Weighted clusters for the spin-1/2 Heisenberg model on an eight-coordinated cubic net, J = (1, 0.5)

Spins 1/2 sit on an infinite eight-coordinated cubic net. Its 3D cell has six sites (A1 to A6), and A4(0,−1,0) is A4 shifted by (0,−1,0) cells. Each cell's 24 bonds form two symmetry classes:
class 1, J₁ = 1: A1–A2, A1–A3, A1–A4(0,−1,0), A1–A5(−1,−1,0), A2–A3, A2–A4(0,−1,−1), A2–A6(0,−1,−1), A3–A5(0,−1,0), A3–A6(1,0,0), A4–A5(−1,0,0), A4–A6, A5–A6(1,1,0) (making a connected net)
class 2, J₂ = 0.5: A1–A2(−1,−1,0), A1–A3(−1,0,−1), A1–A4(−1,−1,−1), A1–A5, A2–A3(0,−1,−1), A2–A4, A2–A6(1,0,−1), A3–A5(0,0,1), A3–A6(0,0,−1), A4–A5(−1,−1,−1), A4–A6(−1,0,−1), A5–A6 (making a connected net)
H = Σ J Sᵢ·Sⱼ counts each bond once, with ħ = 1. Bound the ground-state energy per site, e.

Bounds are rounded outwards (lower ones down, upper ones up). Unless stated otherwise, gaps and percentages come from the printed numbers.

Let c₁, c₂ be the means of ⟨S·S⟩ over each class. Then e = 2c₁ + c₂. Adding angular momenta shows 4c₁ + 4c₂ ≥ −5/2 on an eight-arm star and 3c₁ ≥ −3/4 on a triangle (A1, A2, A3). Multiplying by 0.25 and 1/3 and summing gives e ≥ −0.8750.

Any state bounds e from above. These repeat a unit along the given cell vectors, perhaps with commuting or disjoint gates on top, so that interval arithmetic can evaluate them on the infinite lattice.
optimized unit | repeated by | e ≤
18 unentangled spins | (1,1,−1) (1,0,1) (0,1,1) | −0.4166
18 spins with 72 commuting gates exp(−iθSᶻSᶻ), one a bond, in local axes | (1,1,−1) (1,0,1) (0,1,1) | −0.5187
one 14-site and one 4-site cluster | (1,1,−1) (1,0,1) (0,1,1) | −0.4817
one 14-site and one 4-site cluster joined by two 4-site and two 3-site gates | (1,1,−1) (1,0,1) (0,1,1) | −0.5109

For Anderson's cluster bound, spread one cell's total couplings, 12 for c₁ and 6 for c₂, over the matching terms in a cluster, to make an operator W. Averaged over its symmetry copies, ⟨W⟩ = 6e in the ground state, so e ≥ λ/6 for its lowest eigenvalue λ. The weights can be tuned, and other terms added with weights that cancel over equivalent places, since neither changes that average. These are six of 49 clusters tried with tuned weights, each the best trade-off of bound and simplicity in its size range, except V, picked as a weaker contrast:
I, a class-1 bond with three of its 13 neighbours: A1, A2, A3, A6(0,−1,−1), A2(−1,−1,0)
II, A1 with six of its eight neighbours and one further site: A1, A3, A4(0,−1,0), A1(1,0,1), A2, A5(−1,−1,0), A5, A2(−1,−1,0)
III, A1 with its eight neighbours and one further site: A1, A3, A4(0,−1,0), A1(1,0,1), A2, A5(−1,−1,0), A5, A2(−1,−1,0), A3(−1,0,−1), A4(−1,−1,−1)
IV, A1 with its eight neighbours and three further sites: A1, A3, A4(0,−1,0), A1(1,0,1), A2, A5(−1,−1,0), A5, A2(−1,−1,0), A3(−1,0,−1), A4(−1,−1,−1), A6(0,0,−1), A6(−1,−1,−1)
V, a class-1 triangle with six of its 18 neighbours and three further sites: A1, A2, A3, A4, A5, A6(0,0,−1), A1(1,1,0), A2(0,1,1), A3(−1,0,−1), A6, A4(1,0,0), A5(−1,−1,−1)
VI, A1 with its eight neighbours and five further sites: A1, A3, A4(0,−1,0), A1(1,0,1), A2, A5(−1,−1,0), A3(−1,0,−1), A4(−1,−1,−1), A6(0,0,−1), A6(−1,−1,−1), A2(−1,0,0), A5(−1,−1,−1), A5, A2(−1,−1,0)

The table has certified lower bounds on e, with the number of free weights in brackets. The gap is from a row's best bound to the best trial state's energy, relative to that energy's magnitude, 0.5187.
cluster | sites | bonds by class | equal weights | tuned weights | added pair terms | added four-site terms | gap | seconds
I | 5 | 4+2 | −1.0444 | −0.9352 (4) | none free | −0.9218 (5) | 78% | <0.1
II | 8 | 6+4 | −0.8793 | −0.7808 (3) | −0.7697 (5) | −0.7671 (8) | 48% | 0.2
III | 10 | 6+6 | −0.8213 | −0.7101 (4) | −0.7000 (7) | −0.6983 (10) | 35% | 0.4
IV | 12 | 8+8 | −0.9590 | −0.7100 (6) | −0.6663 (15) | not run | 28% | 1
V | 12 | 12+9 | −0.7886 | −0.7535 (5) | −0.7508 (9) | −0.7419 (57) | 43% | 3
VI | 14 | 12+10 | −0.7682 | −0.7033 (9) | −0.6544 (25) | not run | 26% | 5
On VI, tuned weights close 26% of the gap from −0.7682 and added pair terms 20%. The 10 sites of III beat the 12 of V by 0.0436.

Number the sites of VI from 1 to 14. Each row's terms share its weight evenly.
for | terms | equal weight | mean in a ground state of that W | tuned weight
c₁ | 1–2, 1–3 | 2 | 0.003 | 4.07
c₁ | 1–5, 1–6 | 2 | −0.179 | 4.01
c₁ | 2–5, 3–6 | 2 | −0.504 | 2.23
c₁ | 7–9, 8–10 | 2 | −0.357 | 0.68
c₁ | 7–12, 8–11 | 2 | −0.365 | 0.65
c₁ | 9–12, 10–11 | 2 | 0.004 | 0.36
c₂ | 1–7, 1–8 | 1.2 | −0.052 | 2.74
c₂ | 1–13, 1–14 | 1.2 | −0.419 | 2.46
c₂ | 2–4, 3–4 | 1.2 | −0.381 | 0.11
c₂ | 2–9, 3–10 | 1.2 | −0.174 | 0.2
c₂ | 9–11, 10–12 | 1.2 | −0.482 | 0.49
Equal weights let c₁ be −0.504 on 2–5 but 0.004 on the equivalent 9–12. Tuning gives these two terms the weights 1.1 and 0.18, and both means become −0.204 in a mixture of the tuned W's lowest states. For total Sᶻ = 0, 1, 2, 3, 4, W's lowest levels are −4.2196, −4.2196, −4.2194, −4.1830, −4.0980, and no other sector goes below the least of them. With these rounded weights, interval Cholesky factorization proves W ≥ −4.2197, so e ≥ −0.7033.

That optimum still tells apart operators that the lattice makes equivalent. Added terms equalize the sets (a), (b) and (c) in turn, each the best of up to four tried, using eight of the 16 further free weights.
set | added terms | mean just before its turn | weight
(a) | S·S on 2–3 | 0.188 | 0
(a) | S·S on 5–12, 6–11 | −0.155 | −0.5
(a) | S·S on 7–8 | 0.220 | 0.5
(b) | S·S on 1–11, 1–12 | 0.022 | −0.11
(b) | S·S on 2–13, 3–14 | 0.136 | 0.99
(b) | S·S on 5–9, 6–10 | −0.015 | −0.37
(b) | S·S on 7–11, 8–12 | 0.037 | −0.11
(b) | S·S on 9–13, 10–14 | −0.142 | −0.4
(c) | S·S on 1–9, 1–10 | 0.052 | −0.81
(c) | S·S on 5–13, 6–14 | 0.189 | 0.9
(c) | S·S on 11–12 | 0.063 | −0.09
The eleven earlier weights are now 4.45, 4.46, 1.99, 0.28, 0.45, 0.37, 2.82, 2.98, 0.05, 0, 0.15. With this rounding, W ≥ −3.9815, so e ≥ −0.6636, a gain of 0.0397. With unrounded weights, the three steps bring 45.5%, 21.7% and 32.8% of the gain. The table's −0.6544 comes from a separate certificate, with all 25 free weights tuned to seven decimals.

The best lower bound is the table's entry for VI with added pair terms, whose certificate isn't printed. So −0.6544 ≤ e ≤ −0.5187, which is 0.1021 to 0.2378 below the unentangled state's −0.4166. Diagonalizing 18 sites with periods (1,1,2) (1,0,0) (0,1,−1) gives an uncertified −0.5540.
uncertified mean | optimum of cluster VI | best trial state | difference × coefficient in e
c₁ | −0.2024 | −0.1650 | 0.0748
c₂ | −0.2497 | −0.1887 | 0.0610
The last column adds up to 0.1358, which differs from cluster VI's gap of 0.1357 owing to rounding.

Retuning cluster IV, without added terms, at other values of J₂ gives these bounds, beside its uncertified means:
J₂ | e ≥ | c₁ | c₂
−0.1 | −0.5247 | −0.25 | 0.15
0.1 | −0.5231 | −0.25 | −0.15
0.3 | −0.6013 | −0.23 | −0.24
0.7 | −0.8345 | −0.19 | −0.32
0.9 | −0.9680 | −0.18 | −0.34
1.3 | −1.2471 | −0.16 | −0.35
Used as a trial state at another J₂, the original ground state has energy e + (2c₂)(J₂ − 0.5), which can't be below that row's bound. Since e ≤ −0.5187, J₂ = 1.3 gives c₂ ≥ (−1.2471 + 0.5187)/1.6 ≥ −0.456 and J₂ = −0.1 gives c₂ ≤ (−0.5247 + 0.5187)/(−1.2) ≤ 0.005.